Relaxation rate of the Fredrickson–Andersen chain with a softened constraint

In equilibrium the sites of an infinite chain independently hold 0 or 1, with probabilities 2/3 and 1/3. Site i is redrawn at rate 1 if at least one of the sets {i − 1} and {i + 1} holds only 1's, and at rate 1/100 otherwise. Bound the generator's gap Δ.

All bounds are rounded outwards (lower ones down, upper ones up). The percentage width comes from the printed bounds, as does the percentage after “at least”, which is rounded down.

Minus the generator is H = Σhᵢ, where hᵢ = g(1 − average over site i), and the rate g depends on the context, which is written with a dot for that site. Comparison with independent sites gives Δ ≥ 1/100.

On 2 free sites (in parentheses) between fixed ones, the nonzero blocks of H are
0(00,01,10,11)0: [[2,−1,−1,0], [−2,102,0,−100], [−2,0,102,−100], [0,−200,−200,400]]/300, characteristic polynomial x(50x − 17)(50x² − 84x + 1), eigenvalues 0, (42 − √1714)/50, 17/50, (42 + √1714)/50
0(00,01,10,11)1 (and 1 more with this spectrum): [[101,−100,−1,0], [−200,300,0,−100], [−2,0,102,−100], [0,−200,−200,400]]/300, characteristic polynomial x(x − 1)(100x² − 201x + 35), eigenvalues 0, 0.193, 1, 1.82
1(00,01,10,11)1: [[2,−1,−1,0], [−2,3,0,−1], [−2,0,3,−1], [0,−2,−2,4]]/3, eigenvalues 0, 1 (×2), 2

On 3 free sites, the slowest blocks of H are
0(000,001,010,011,100,101,110,111)0: [[3,−1,−1,0,−1,0,0,0], [−2,103,0,−100,0,−1,0,0], [−2,0,202,−100,0,0,−100,0], [0,−200,−200,500,0,0,0,−100], [−2,0,0,0,103,−1,−100,0], [0,−2,0,0,−2,104,0,−100], [0,0,−200,0,−200,0,500,−100], [0,0,0,−200,0,−200,−200,600]]/300, eigenvalues 0, 0.0141, 0.193, 0.241, 0.494, …
0(000,001,010,011,100,101,110,111)1 (and 1 more with this spectrum): [[102,−100,−1,0,−1,0,0,0], [−200,301,0,−100,0,−1,0,0], [−2,0,202,−100,0,0,−100,0], [0,−200,−200,500,0,0,0,−100], [−2,0,0,0,202,−100,−100,0], [0,−2,0,0,−200,302,0,−100], [0,0,−200,0,−200,0,500,−100], [0,0,0,−200,0,−200,−200,600]]/300, eigenvalues 0, 0.105, 0.416, 1, 1.19, …

Upper bounds. A test function Σₓe^(ikx)uₓ gives Δ ≤ f/S, its Dirichlet form over its variance, per site. Below, [w] is 1 where the string w occurs and 0 elsewhere. For u = [000000] at k = 0, f sums probability × rate × |change|² over one direction of each move that contributes: 00000(1→0)00000 0.00578 × 1/150 × 36; 00000(1→0)00001 0.00289 × 1/150 × 25; 00000(1→0)0001 256/59049 × 1/150 × 16; 00000(1→0)001 128/19683 × 1/150 × 9; 00000(1→0)01 64/6561 × 1/150 × 4; 00000(1→0)1 32/2187 × 2/3 × 1; 10000(1→0)00000 0.00289 × 1/150 × 25; 10000(1→0)00001 0.00145 × 1/150 × 16; 10000(1→0)0001 128/59049 × 1/150 × 9; 10000(1→0)001 64/19683 × 1/150 × 4; 10000(1→0)01 32/6561 × 1/150 × 1; 1000(1→0)00000 256/59049 × 1/150 × 16; 1000(1→0)00001 128/59049 × 1/150 × 9; 1000(1→0)0001 64/19683 × 1/150 × 4; 1000(1→0)001 32/6561 × 1/150 × 1; 100(1→0)00000 128/19683 × 1/150 × 9; 100(1→0)00001 64/19683 × 1/150 × 4; 100(1→0)0001 32/6561 × 1/150 × 1; 10(1→0)00000 64/6561 × 1/150 × 4; 10(1→0)00001 32/6561 × 1/150 × 1; 1(1→0)00000 32/2187 × 2/3 × 1. S is the Fourier sum of the covariances at all distances, and both come from unrounded values. The best few distinct bounds from each length of string, with k the best multiple of π/2 or π/3 for each u:
u | mean | covariance at distance 0, 1, … | k | S | f | Δ ≤
[0] | 2/3 | 2/9 | 0 | 2/9 | 28/225 | 14/25
[00] | 4/9 | 20/81, 8/81 | 0 | 4/9 | 208/2025 | 52/225
[01] | 2/9 | 14/81, −4/81 | 0 | 2/27 | 52/2025 | 26/75
[000] | 8/27 | 152/729, 80/729, 32/729 | 0 | 376/729 | 0.07166 | 0.139
[001] | 4/27 | 92/729, −16/729, −16/729 | π/3 | 92/729 | 0.0671 | 0.532
[0000] | 16/81 | 1040/6561, 608/6561, 320/6561, 128/6561 | 0 | 3152/6561 | 0.0503 | 0.105
[00000] | 32/243 | 0.114, 0.0704, 0.0412, 0.0217, … | 0 | 0.3983 | 0.03537 | 0.0889
[000000] | 64/729 | 0.0801, 0.0508, 0.0313, 0.0183, … | 0 | 0.308 | 0.0249 | 0.0809
Optimizing u on 2, 3, 7, 9 sites (2, 4, 64, 256 parameters, 0.6 s) gives Δ ≤ 0.158, 0.0940, 0.0553, 0.0515 at k = 0.

Lower bounds. Let εₘ be the least nonzero level of m consecutive terms with the worst fixed boundary. Terms more than 1 apart commute, so their products are ≥ 0, and ‖h‖ ≤ 1. Squaring the block and adding its translates, as Knabe did, then gives Δ ≥ (mεₘ − 1)/(m − 1), which no length below makes positive. More flexibly, a semidefinite program makes Σᵢⱼhᵢhⱼ/(m − |i − j|) − γΣhᵢ/m + Y⊗1 − 1⊗Y ≥ 0 on the block, where Y acts on the excited states of m − 1 terms, within each class of strings that they connect. Over all translates Y cancels and only distant products are missing, so H² ≥ γH and Δ ≥ γ.
m | largest matrix | εₘ ≥ | that boundary | unknowns in Y | γ | seconds
2 | 4 | 0.0119 | 0…0 | 4 | fails (≈ −0.46) | 0.01
3 | 8 | 0.0141 | 0…0 | 24 | 0.00455 | 0.03
4 | 16 | 0.0163 | 0…0 | 112 | 0.0197 | 0.04
5 | 32 | 0.0187 | 0…0 | 480 | 0.0257 | 0.2
6 | 64 | 0.0210 | 0…0 | 1984 | 0.0307 | 3
7 | 128 | 0.0233 | 0…0 | 8064 | 0.0349 | 81
8 | 256 | 0.0255 | 0…0 | – | not run | 0.1

What mattered at m = 6. Each version of that inequality is limited by a worst block state (uncertified), whose products at distance 0, 1, … add up to about the best γ, in units of its energy. With Y = 0 it has 10, 17, 23, 23, 17, 10% of its energy on successive terms, whereas Y forces equal shares.
version | % of its energy in the leading contexts | products by distance | γ
Y = 0 | 0·1: 40, 1·0: 40, 0·0: 18, 1·1: 2 | 0.822, −0.932, 0.038, 0.004, 0.001, 0.0002 | none
no products beyond distance 1 | 0·1: 31, 1·0: 31, 1·1: 26, 0·0: 12 | 0.877, −1.023 | none
full | 0·0: 68, 0·1: 14, 1·0: 14, 1·1: 4 | 0.3282, −0.3495, 0.0358, 0.0066, 0.0050, 0.0045 | 0.0307

So 0.0349 ≤ Δ ≤ 0.0515, a width of 32% of the upper bound. The level ε₈ ≤ 0.0256, with 11, 12, 13, 14, 14, 13, 12, 11% of its energy on successive terms, lies at least 26% below Δ: the ends put it inside the bulk gap.